BC₃²²⁺ as a zigzag: a lower bound from the local energy of a combination of Slater functions

An electron moves around these fixed nuclei, with positions (x, y, z) in bohr:
  1: charge 5 at (0.838, 0.288, 0)
  2: charge 6 at (0.388, −0.12, 0)
  3: charge 6 at (−0.212, 0.18, 0)
  4: charge 6 at (−0.662, −0.228, 0)
E is the ground-state energy. In atomic units, without the constant repulsion between the nuclei, H = −∇²/2 + V, where V is the sum over the nuclei of −(charge)/(distance from the nucleus). Write Δ for ∇².
A variational calculation with many Gaussians gives E ≈ −43.15 (computed). The task is to prove a lower bound without a basis set.

Terms that are alike share a coefficient, and are written as sums:
  Σ is over all the nuclei
  Σ_C is over nucleus 3
  Σ_K is over the pair (1, 2), 0.61 apart
  Σ_L is over the pair (3, 4), 0.61 apart
  Σ_M is over the pair (2, 3), 0.67 apart
Inside a sum, a is the electron's distance from the first nucleus and b from the second. So |∇a| = 1 and Δa = 2/a, and c = ∇a·∇b is the cosine of the angle between the directions to the two nuclei. Also r² = x² + y² + z².

For a positive function P, which may have cusps but no kink across a surface, the local energy of φ = P is
  W = Hφ/φ = V − ΔP/(2P).
For any state ψ, integration by parts gives ⟨ψ|H − W|ψ⟩ = ∫|∇ψ − ψ∇φ/φ|²/2 ≥ 0, so E ≥ inf W (Barta's inequality). If P is a linear combination of fixed functions, W ≥ a given bound is one linear constraint on the coefficients for each point, so the best bound comes from linear programs, and needs no integrals. Only a few constraints are active. Adding a multiple of f to P changes W at the rate ((V − W)f − Δf/2)/P. The sum of these rates, weighted by the active constraints' Lagrange multipliers, is the rate at which the best bound starts to change, so it gives the coefficient's sign. The exception is an f that outgrows P far away, as a negative coefficient would then make P negative. Limits are for ε → 0⁺. Where W diverges, the constraint is that its leading coefficient is not negative, and the rates are those of that coefficient. The rates use the printed coefficients. Multipliers and optimized values are only computed. The multipliers add up to 1, apart from those where W diverges, and negligible ones are left out. “Proved” means that P > 0 and W ≥ the bound were verified for all configurations by interval arithmetic on boxes, with 1/r as a coordinate far away, and with each pole bounded through its coefficient. Proved bounds are rounded down, and the gaps and their percentages come from the bounds and E as printed.

Far away, W tends to −k²/2 if P falls off as exp(−kr), so the bound can only approach E if k ≤ √(−2E) ≈ 9.29. Start with equal orbitals on all the nuclei, P = Σ(exp(−8.3a)). At a nucleus, W has a pole with coefficient 8.3/P minus the charge. For one nucleus of each kind:
  nucleus 1: P ≈ 1.007, coefficient 3.242
  nucleus 2: P ≈ 1.010, coefficient 2.218
  nucleus 3: P ≈ 1.010, coefficient 2.218
  nucleus 4: P ≈ 1.007, coefficient 2.242
No pole is negative, and E ≥ −59.7 is proved, which leaves a gap of 17 to the computed E. W is lowest at (0.08, 0.02, 0), 0.33 from nucleus 3, which is constraint (1).

Each new term comes from a scan of simple ones, with exponents and constants sized from the variational calculation. Every candidate in turn is added, with all the coefficients roughly optimized, and is set aside if that fails or makes them very large. One of the rest is picked by how close its bound comes to the computed E, with a penalty for a long formula. The other candidates shown are sampled afterwards, favouring those that gain, but leaving out any that beat it or nearly tie. Pairs of the candidates shown are tried too, though some may be skipped. A pair is kept only if it looks clearly better than those tried that include the term picked and have no tiny coefficient. These tries are reported only when they are adopted.

Round 1. About 130 candidates are tried for a term βf, including these:
  f = Σ_K((b² − a²) exp(−15b)), Δf = Σ_K((30a²/b − 90b − 225a² + 60ac + 225b²) exp(−15b)).
  f = Σ_M((a + b)² exp(−4.15a − 4.15b)), Δf = Σ_M((4(a + b)/a − 8.3(a + b)²/a + 4(a + b)/b − 8.3(a + b)²/b + 4(1 + c) − 33.2(1 + c)(a + b) + 34.445(1 + c)(a + b)²) exp(−4.15a − 4.15b)). It outgrows P far away, so β ≥ 0.
  f = r² exp(−8.3√(0.05 + r²)), Δf = (6 + 68.89r⁴/(0.05 + r²) + 8.3r⁴/((0.05 + r²)√(0.05 + r²)) − 58.1r²/√(0.05 + r²)) exp(−8.3√(0.05 + r²)). It outgrows P far away, so β ≥ 0.
  f = y exp(−8.3√(0.2 + r²))/(0.2 + r²), Δf = (−41.5y/((0.2 + r²)√(0.2 + r²)) − 10y/(0.2 + r²)² + 68.89r²y/(0.2 + r²)² + 41.5r²y/((0.2 + r²)²√(0.2 + r²)) + 8r²y/(0.2 + r²)³) exp(−8.3√(0.2 + r²)).
  f = Σ_M(exp(−1.66a − 6.64b)), Δf = Σ_M((−3.32/a − 13.28/b + 2.7556(17 + 8c)) exp(−1.66a − 6.64b)).
With all the coefficients optimized again:
  f | rate at (1) | best β | bound
  Σ_K((b² − a²) exp(−15b)) | 1.2 | 0.67 | −58.9
  Σ_M((a + b)² exp(−4.15a − 4.15b)) | 3.7 | 13 | −53.3
  r² exp(−8.3√(0.05 + r²)) | −2.4 | no gain (meaning under about 1% of what is left to gain)
  y exp(−8.3√(0.2 + r²))/(0.2 + r²) | 1.3 | no gain
  Σ_M(exp(−1.66a − 6.64b)) | 11 | 1.3 | −57.8
Keep Σ_M((a + b)² exp(−4.15a − 4.15b)), so that P = Σ(exp(−8.3a)) + β Σ_M((a + b)² exp(−4.15a − 4.15b)).
With β = 13, E ≥ −53.4 is proved, which leaves a gap of 10.
At the optimum, the active constraints are:
  (1) (−0.48, −0.06, 0), 0.25 from nucleus 4: multiplier 0.9
  (2) (−0.14, 0.13, 0), 0.088 from nucleus 3: multiplier 0.1

Round 2. About 130 candidates are tried for a term γf, including these:
  f = x exp(−8.3√(0.2 + r²))/(0.2 + r²), Δf = (−41.5x/((0.2 + r²)√(0.2 + r²)) − 10x/(0.2 + r²)² + 68.89r²x/(0.2 + r²)² + 41.5r²x/((0.2 + r²)²√(0.2 + r²)) + 8r²x/(0.2 + r²)³) exp(−8.3√(0.2 + r²)).
  f = Σ_L(exp(−1.66a − 6.64b)), Δf = Σ_L((−3.32/a − 13.28/b + 2.7556(17 + 8c)) exp(−1.66a − 6.64b)).
  f = Σ_C(a exp(−8.3a)), Δf = Σ_C((2/a − 33.2 + 68.89a) exp(−8.3a)).
  f = Σ_L(exp(−7.5a − 7.5b)), Δf = Σ_L((−15/a − 15/b + 112.5(1 + c)) exp(−7.5a − 7.5b)).
  f = Σ_L(ab exp(−7.5a − 7.5b)), Δf = Σ_L((2a/b + 2b/a − 15a(2 + c) − 15b(2 + c) + 2c + 112.5ab(1 + c)) exp(−7.5a − 7.5b)).
  f = Σ_M(exp(−6.64a − 1.66b)), Δf = Σ_M((−13.28/a − 3.32/b + 2.7556(17 + 8c)) exp(−6.64a − 1.66b)).
With all the coefficients optimized again:
  f | rates at (1), (2) | weighted sum | best γ | bound
  x exp(−8.3√(0.2 + r²))/(0.2 + r²) | −0.068, −0.11 | −0.072 | −3.3 | −53.2
  Σ_L(exp(−1.66a − 6.64b)) | 7.4, −0.57 | 6.6 | 0.52 | −51.2
  Σ_C(a exp(−8.3a)) | 0.35, −0.76 | 0.24 | no gain
  Σ_L(exp(−7.5a − 7.5b)) | 1.9, −0.099 | 1.7 | 1.4 | −51.2
  Σ_L(ab exp(−7.5a − 7.5b)) | 0.13, −0.0076 | 0.12 | 110 | −51.0
  Σ_M(exp(−6.64a − 1.66b)) | −0.097, −0.47 | −0.13 | no gain
Keep Σ_L(ab exp(−7.5a − 7.5b)), so that P = Σ(exp(−8.3a)) + β Σ_M((a + b)² exp(−4.15a − 4.15b)) + γ Σ_L(ab exp(−7.5a − 7.5b)).
With γ = 100 and β = 9, E ≥ −51.1 is proved, which leaves a gap of 8.0.

Round 3. So far k = 8.3. Try other values in P = Σ(exp(−ka)) + β Σ_M((a + b)² exp(−0.5ka − 0.5kb)) + γ Σ_L(ab exp(−7.5a − 7.5b)), optimizing the coefficients for each:
  k = 6.6: −51.16
  k = 7.4: −50.95
  k = 8: −50.86
  k = 8.3: −51.00
  k = 8.7: −51.78
  k = 9.2: −53.13
Keep k = 8, so that P = Σ(exp(−8a)) + β Σ_M((a + b)² exp(−4a − 4b)) + γ Σ_L(ab exp(−7.5a − 7.5b)).
With γ = 100 and β = 6, E ≥ −50.9 is proved, which leaves a gap of 7.8.

So far, P = Σ(exp(−8a)) + 6 Σ_M((a + b)² exp(−4a − 4b)) + 100 Σ_L(ab exp(−7.5a − 7.5b))
gives E ≥ −50.9. The gap is 18% of the binding energy, −E.

The search went further. Those steps are left out, as each gained little or was not proved, but they did lead to a better bound. The best one proved is E ≥ −49.4, which leaves a gap of 6.3, and comes from
  P = Σ(exp(−8a)) + 19.6 Σ_M((a + b)² exp(−4a − 4b)) + 32 Σ_L(ab exp(−7.5a − 7.5b)) − 16z² exp(−8√(0.2 + r²))/(0.2 + r²) − 30 Σ_M(ab exp(−4a − 4b)).